Li₄He¹³⁺ as an even chain of five: a lower bound from the local energy of a combination of Slater functions

An electron moves around these fixed nuclei, with positions (x, y, z) in bohr:
  1: charge 2 at (0, 0, −2.79)
  2: charge 3 at (0, 0, −1.59)
  3: charge 3 at (0, 0, −0.39)
  4: charge 3 at (0, 0, 0.81)
  5: charge 3 at (0, 0, 2.01)
E is the ground-state energy. In atomic units, without the constant repulsion between the nuclei, H = −∇²/2 + V, where V is the sum over the nuclei of −(charge)/(distance from the nucleus). Write Δ for ∇².
A variational calculation with many Gaussians gives E ≈ −11.93 (computed). The task is to prove a lower bound without a basis set.

Terms that are alike share a coefficient, and are written as sums:
  Σ is over all the nuclei
  Σ_A is over nucleus 1
  Σ_B is over nucleus 2
  Σ_C is over nucleus 3
  Σ_D is over nucleus 4
  Σ_K is over the pair (1, 2), 1.2 apart
  Σ_L is over the pair (2, 3), 1.2 apart
  Σ_M is over the pair (3, 4), 1.2 apart
  Σ_N is over the pair (4, 5), 1.2 apart
Inside a sum, a is the electron's distance from the first nucleus and b from the second. So |∇a| = 1 and Δa = 2/a, and c = ∇a·∇b is the cosine of the angle between the directions to the two nuclei. Also r² = x² + y² + z².

For a positive function P, which may have cusps but no kink across a surface, the local energy of φ = P is
  W = Hφ/φ = V − ΔP/(2P).
For any state ψ, integration by parts gives ⟨ψ|H − W|ψ⟩ = ∫|∇ψ − ψ∇φ/φ|²/2 ≥ 0, so E ≥ inf W (Barta's inequality). If P is a linear combination of fixed functions, W ≥ a given bound is one linear constraint on the coefficients for each point, so the best bound comes from linear programs, and needs no integrals. Only a few constraints are active. Adding a multiple of f to P changes W at the rate ((V − W)f − Δf/2)/P. The sum of these rates, weighted by the active constraints' Lagrange multipliers, is the rate at which the best bound starts to change, so it gives the coefficient's sign. The exception is an f that outgrows P far away, as a negative coefficient would then make P negative. Limits are for ε → 0⁺. Where W diverges, the constraint is that its leading coefficient is not negative, and the rates are those of that coefficient. The rates use the printed coefficients. Multipliers and optimized values are only computed. The multipliers add up to 1, apart from those where W diverges, and negligible ones are left out. “Proved” means that P > 0 and W ≥ the bound were verified for all configurations by interval arithmetic on boxes, with 1/r as a coordinate far away, and with each pole bounded through its coefficient. Proved bounds are rounded down, and the gaps and their percentages come from the bounds and E as printed.

Far away, W tends to −k²/2 if P falls off as exp(−kr), so the bound can only approach E if k ≤ √(−2E) ≈ 4.88. Start with equal orbitals on all the nuclei, P = Σ(exp(−4.4a)). At a nucleus, W has a pole with coefficient 4.4/P minus the charge. For one nucleus of each kind:
  nucleus 1: P ≈ 1.005, coefficient 2.378
  nucleus 2: P ≈ 1.010, coefficient 1.356
  nucleus 3: P ≈ 1.010, coefficient 1.356
  nucleus 4: P ≈ 1.010, coefficient 1.356
  nucleus 5: P ≈ 1.005, coefficient 1.378
No pole is negative, and E ≥ −16.4 is proved, which leaves a gap of 4.5 to the computed E. W is lowest at (0, 0, 0.21), 0.60 from nuclei 3 and 4, which is constraint (1).

Each new term comes from a scan of simple ones, with exponents and constants sized from the variational calculation. Every candidate in turn is added, with all the coefficients roughly optimized, and is set aside if that fails or makes them very large. One of the rest is picked by how close its bound comes to the computed E, with a penalty for a long formula. The other candidates shown are sampled afterwards, favouring those that gain, but leaving out any that beat it or nearly tie. Pairs of the candidates shown are tried too, though some may be skipped. A pair is kept only if it looks clearly better than those tried that include the term picked and have no tiny coefficient. The search also tries dropping a term that it added earlier. These tries are reported only when they are adopted.

Round 1. About 150 candidates are tried for a term βf, including these:
  f = Σ_N(exp(−3a − 3b)), Δf = Σ_N((−6/a − 6/b + 18 + 18c) exp(−3a − 3b)).
  f = Σ_C(a² exp(−4.4a)), Δf = Σ_C((6 − 26.4a + 19.36a²) exp(−4.4a)). It outgrows P far away, so β ≥ 0.
  f = Σ_K((b − a) exp(−4.4b)), Δf = Σ_K((−2/a + 2/b − 17.6 + 8.8a/b − 19.36a + 19.36b + 8.8c) exp(−4.4b)).
  f = Σ_M(exp(−4.4a − 2.2b)), Δf = Σ_M((−8.8/a − 4.4/b + 4.84(5 + 4c)) exp(−4.4a − 2.2b)).
  f = Σ_N(exp(−2.2a − 2.2b)), Δf = Σ_N((−4.4/a − 4.4/b + 9.68(1 + c)) exp(−2.2a − 2.2b)).
  f = Σ_M((a + b)² exp(−2.2a − 2.2b)), Δf = Σ_M((4(a + b)/a − 4.4(a + b)²/a + 4(a + b)/b − 4.4(a + b)²/b + 4(1 + c) − 17.6(1 + c)(a + b) + 9.68(1 + c)(a + b)²) exp(−2.2a − 2.2b)). It outgrows P far away, so β ≥ 0.
With all the coefficients optimized again:
  f | rate at (1) | best β | bound
  Σ_N(exp(−3a − 3b)) | −0.047 | no gain (meaning under about 1% of what is left to gain)
  Σ_C(a² exp(−4.4a)) | 1.1 | 0.90 | −15.5
  Σ_K((b − a) exp(−4.4b)) | 0.014 | no gain
  Σ_M(exp(−4.4a − 2.2b)) | 1.5 | 0.14 | −16.2
  Σ_N(exp(−2.2a − 2.2b)) | −0.086 | no gain
  Σ_M((a + b)² exp(−2.2a − 2.2b)) | 3.0 | 4.6 | −15.3
Keep Σ_M((a + b)² exp(−2.2a − 2.2b)), so that P = Σ(exp(−4.4a)) + β Σ_M((a + b)² exp(−2.2a − 2.2b)).
With β = 4, E ≥ −15.4 is proved, which leaves a gap of 3.5.

Round 2. About 150 candidates are tried for a term γf, including these:
  f = Σ_K(a exp(−4.4b)), Δf = Σ_K((2/a − 8.8a/b + 19.36a − 8.8c) exp(−4.4b)).
  f = Σ_L((b² − a²) exp(−15b)), Δf = Σ_L((30a²/b − 90b − 225a² + 60ac + 225b²) exp(−15b)).
  f = Σ_B(a² exp(−4.4a)), Δf = Σ_B((6 − 26.4a + 19.36a²) exp(−4.4a)).
  f = Σ_B(a exp(−6a)), Δf = Σ_B((2/a − 24 + 36a) exp(−6a)).
  f = Σ_A(exp(−4.4a)/(1 + a)), Δf = Σ_A((−8.8/(a(1 + a)) + 19.36/(1 + a) − 2/(a(1 + a)²) + 8.8/(1 + a)² + 2/(1 + a)³) exp(−4.4a)).
With all the coefficients optimized again:
  f | best γ | bound
  Σ_K(a exp(−4.4b)) | 0.25 | −15.0
  Σ_L((b² − a²) exp(−15b)) | no gain
  Σ_B(a² exp(−4.4a)) | 1.2 | −14.6
  Σ_B(a exp(−6a)) | 1.3 | −15.0
  Σ_A(exp(−4.4a)/(1 + a)) | no gain
Keep Σ_B(a² exp(−4.4a)), so that P = Σ(exp(−4.4a)) + β Σ_M((a + b)² exp(−2.2a − 2.2b)) + γ Σ_B(a² exp(−4.4a)).
With γ = 2 and β = 3, E ≥ −14.8 is proved, which leaves a gap of 2.9.

Round 3. About 150 candidates are tried for a term δf, including these:
  f = Σ_K((a + b)² exp(−2.2a − 2.2b)), Δf = Σ_K((4(a + b)/a − 4.4(a + b)²/a + 4(a + b)/b − 4.4(a + b)²/b + 4(1 + c) − 17.6(1 + c)(a + b) + 9.68(1 + c)(a + b)²) exp(−2.2a − 2.2b)).
  f = Σ_K(exp(−0.88a − 3.52b)), Δf = Σ_K((−1.76/a − 7.04/b + 0.7744(17 + 8c)) exp(−0.88a − 3.52b)).
  f = Σ_N(exp(−2.2a − 4.4b)), Δf = Σ_N((−4.4/a − 8.8/b + 4.84(5 + 4c)) exp(−2.2a − 4.4b)).
  f = Σ_N((a − b)² exp(−2.2a − 2.2b)), Δf = Σ_N((4(a − b)/a − 4.4(a − b)²/a − 4(a − b)/b − 4.4(a − b)²/b + 4(1 − c) + 9.68(1 + c)(a − b)²) exp(−2.2a − 2.2b)).
With all the coefficients optimized again:
  f | best δ | bound
  Σ_K((a + b)² exp(−2.2a − 2.2b)) | no gain
  Σ_K(exp(−0.88a − 3.52b)) | no gain
  Σ_N(exp(−2.2a − 4.4b)) | 0.70 | −14.17
  Σ_N((a − b)² exp(−2.2a − 2.2b)) | −3.1 | −14.07
Keep Σ_N((a − b)² exp(−2.2a − 2.2b)), so that P = Σ(exp(−4.4a)) + β Σ_M((a + b)² exp(−2.2a − 2.2b)) + γ Σ_B(a² exp(−4.4a)) + δ Σ_N((a − b)² exp(−2.2a − 2.2b)).
With δ = −3, γ = 3 and β = 2, E ≥ −14.2 is proved, which leaves a gap of 2.3.

Round 4. So far k = 4.4. Try other values in P = Σ(exp(−ka)) + β Σ_M((a + b)² exp(−0.5ka − 0.5kb)) + γ Σ_B(a² exp(−ka)) + δ Σ_N((a − b)² exp(−0.5ka − 0.5kb)), optimizing the coefficients for each:
  k = 3.5: −14.13
  k = 3.9: −14.13
  k = 4.2: −14.06
  k = 4.4: −14.07
  k = 4.5: −14.13
  k = 4.8: −14.41
Keep k = 4.2, so that P = Σ(exp(−4.2a)) + β Σ_M((a + b)² exp(−2.1a − 2.1b)) + γ Σ_B(a² exp(−4.2a)) + δ Σ_N((a − b)² exp(−2.1a − 2.1b)).
With δ = −3, γ = 2 and β = 1.4, E ≥ −14.1 is proved, which leaves a gap of 2.2.
At the optimum, the active constraints are:
  (1) (0, 0, −0.01), 0.38 from nucleus 3: multiplier 0.88
  (2) (0, 0, −0.92), 0.53 from nucleus 3: multiplier 0.08
  (3) (0, 0, 1), 0.19 from nucleus 4: multiplier 0.04

Round 5. About 150 candidates are tried for a term ηf, including these:
  f = Σ_M(a² exp(−4.2b)), Δf = Σ_M((6 − 8.4a²/b + 17.64a² − 16.8ac) exp(−4.2b)).
  f = Σ_K(ab exp(−3a − 3b)), Δf = Σ_K((2a/b + 2b/a − 6a(2 + c) − 6b(2 + c) + 2c + 18ab(1 + c)) exp(−3a − 3b)).
  f = Σ_M(exp(−0.84a − 3.36b)), Δf = Σ_M((−1.68/a − 6.72/b + 0.7056(17 + 8c)) exp(−0.84a − 3.36b)).
  f = Σ_N((a − b) exp(−4.2a)), Δf = Σ_N((2/a − 2/b − 16.8 + 8.4b/a + 17.64a − 17.64b + 8.4c) exp(−4.2a)).
  f = Σ_M(exp(−4.2a)/(0.5 + b)), Δf = Σ_M((−8.4/(a(0.5 + b)) + 17.64/(0.5 + b) − 2/(b(0.5 + b)²) + 8.4c/(0.5 + b)² + 2/(0.5 + b)³) exp(−4.2a)).
  f = Σ_M(exp(−3a − 3b)), Δf = Σ_M((−6/a − 6/b + 18 + 18c) exp(−3a − 3b)).
  f = Σ_M((b − a) exp(−4.2b)), Δf = Σ_M((−2/a + 2/b − 16.8 + 8.4a/b − 17.64a + 17.64b + 8.4c) exp(−4.2b)).
With all the coefficients optimized again:
  f | rates at (1), (2), (3) | weighted sum | best η | bound
  Σ_M(a² exp(−4.2b)) | −0.56, −0.00078, 19 | 0.27 | no gain
  Σ_K(ab exp(−3a − 3b)) | −0.00027, −0.0064, −0.0000023 | −0.00075 | no gain
  Σ_M(exp(−0.84a − 3.36b)) | 0.18, −0.035, 0.35 | 0.17 | 1.0 | −13.93
  Σ_N((a − b) exp(−4.2a)) | 0.46, 0.018, 0.26 | 0.42 | no gain
  Σ_M(exp(−4.2a)/(0.5 + b)) | 1.6, −0.45, −0.15 | 1.4 | 0.41 | −14.02
  Σ_M(exp(−3a − 3b)) | 0.69, −0.042, −0.17 | 0.60 | 0.72 | −13.87
  Σ_M((b − a) exp(−4.2b)) | 0.607, −0.0153, −10.6 | 0.11 | 0.29 | −14.04
Keep Σ_M(exp(−3a − 3b)), so that P = Σ(exp(−4.2a)) + β Σ_M((a + b)² exp(−2.1a − 2.1b)) + γ Σ_B(a² exp(−4.2a)) + δ Σ_N((a − b)² exp(−2.1a − 2.1b)) + η Σ_M(exp(−3a − 3b)).
With η = 0.7, δ = −2, γ = 3 and β = 1.3, E ≥ −13.93 is proved, which leaves a gap of 2.0.

Round 6. About 140 candidates are tried for a term ζf, including these:
  f = Σ_L(a exp(−4.2b)), Δf = Σ_L((2/a − 8.4a/b + 17.64a − 8.4c) exp(−4.2b)).
  f = Σ_D(a² exp(−4.2a)), Δf = Σ_D((6 − 25.2a + 17.64a²) exp(−4.2a)).
  f = Σ_L(exp(−3a − 3b)), Δf = Σ_L((−6/a − 6/b + 18 + 18c) exp(−3a − 3b)).
  f = Σ_M(exp(−4.2a)/(0.5 + b)).
  f = z² exp(−4.2√(0.5 + r²))/(0.5 + r²), Δf = (2/(0.5 + r²) − 29.4z²/((0.5 + r²)√(0.5 + r²)) − 14z²/(0.5 + r²)² + 17.64r²z²/(0.5 + r²)² + 21r²z²/((0.5 + r²)²√(0.5 + r²)) + 8r²z²/(0.5 + r²)³) exp(−4.2√(0.5 + r²)).
With all the coefficients optimized again:
  f | best ζ | bound
  Σ_L(a exp(−4.2b)) | −0.29 | −13.38
  Σ_D(a² exp(−4.2a)) | −0.72 | −13.85
  Σ_L(exp(−3a − 3b)) | 2.0 | −13.13
  Σ_M(exp(−4.2a)/(0.5 + b)) | −0.92 | −13.78
  z² exp(−4.2√(0.5 + r²))/(0.5 + r²) | 7.3 | −13.72
Keep Σ_L(exp(−3a − 3b)), so that P = Σ(exp(−4.2a)) + β Σ_M((a + b)² exp(−2.1a − 2.1b)) + γ Σ_B(a² exp(−4.2a)) + δ Σ_N((a − b)² exp(−2.1a − 2.1b)) + η Σ_M(exp(−3a − 3b)) + ζ Σ_L(exp(−3a − 3b)).
With ζ = 2, η = 1.6, δ = −1.5, γ = 1 and β = 0.8, E ≥ −13.16 is proved, which leaves a gap of 1.2.
At the optimum, the active constraints are:
  (1) (0.072, 0, 1.129), 0.33 from nucleus 4: multiplier 0.76
  (2) (0.06, 0, 0.03), 0.42 from nucleus 3: multiplier 0.15
  (3) (0.4, 0, −0.7), 0.51 from nucleus 3: multiplier 0.09

Round 7. About 140 candidates are tried for a term κf, including these:
  f = Σ_D(exp(−4.2a)/(0.5 + a)), Δf = Σ_D((−8.4/(a(0.5 + a)) + 17.64/(0.5 + a) − 2/(a(0.5 + a)²) + 8.4/(0.5 + a)² + 2/(0.5 + a)³) exp(−4.2a)).
  f = Σ_N(b² exp(−4.2a)), Δf = Σ_N((6 − 8.4b²/a + 17.64b² − 16.8bc) exp(−4.2a)).
  f = Σ_K((a² − b²) exp(−6a)), Δf = Σ_K((−36a + 12b²/a + 36a² − 36b² + 24bc) exp(−6a)).
  f = Σ_K((a² − b²) exp(−15a)), Δf = Σ_K((−90a + 30b²/a + 225a² − 225b² + 60bc) exp(−15a)).
With all the coefficients optimized again:
  f | best κ | bound
  Σ_D(exp(−4.2a)/(0.5 + a)) | −0.12 | −12.99
  Σ_N(b² exp(−4.2a)) | −0.058 | −12.92
  Σ_K((a² − b²) exp(−6a)) | no gain
  Σ_K((a² − b²) exp(−15a)) | no gain
Keep Σ_N(b² exp(−4.2a)), so that P = Σ(exp(−4.2a)) + β Σ_M((a + b)² exp(−2.1a − 2.1b)) + γ Σ_B(a² exp(−4.2a)) + δ Σ_N((a − b)² exp(−2.1a − 2.1b)) + η Σ_M(exp(−3a − 3b)) + ζ Σ_L(exp(−3a − 3b)) + κ Σ_N(b² exp(−4.2a)).
With κ = −0.06, ζ = 3, η = 2.6, δ = −1, γ = 1.1 and β = 1.3, E ≥ −12.95 is proved, which leaves a gap of 1.0.

So far, P = Σ(exp(−4.2a)) + 1.3 Σ_M((a + b)² exp(−2.1a − 2.1b)) + 1.1 Σ_B(a² exp(−4.2a)) − Σ_N((a − b)² exp(−2.1a − 2.1b)) + 2.6 Σ_M(exp(−3a − 3b)) + 3 Σ_L(exp(−3a − 3b)) − 0.06 Σ_N(b² exp(−4.2a))
gives E ≥ −12.95. The gap is 8.5% of the binding energy, −E.

The search went further. Those steps are left out, as each gained little or was not proved, but they did lead to a better bound. The best one proved is E ≥ −12.81, which leaves a gap of 0.88, and comes from
  P = Σ(exp(−4.2a)) + Σ_M((a + b)² exp(−2.1a − 2.1b)) + 1.2 Σ_B(a² exp(−4.2a)) − 1.2 Σ_N((a − b)² exp(−2.1a − 2.1b)) + 2.8 Σ_M(exp(−3a − 3b)) + 3 Σ_L(exp(−3a − 3b)) − 0.07 Σ_N(b² exp(−4.2a)) − 0.2 Σ_C(exp(−6a)).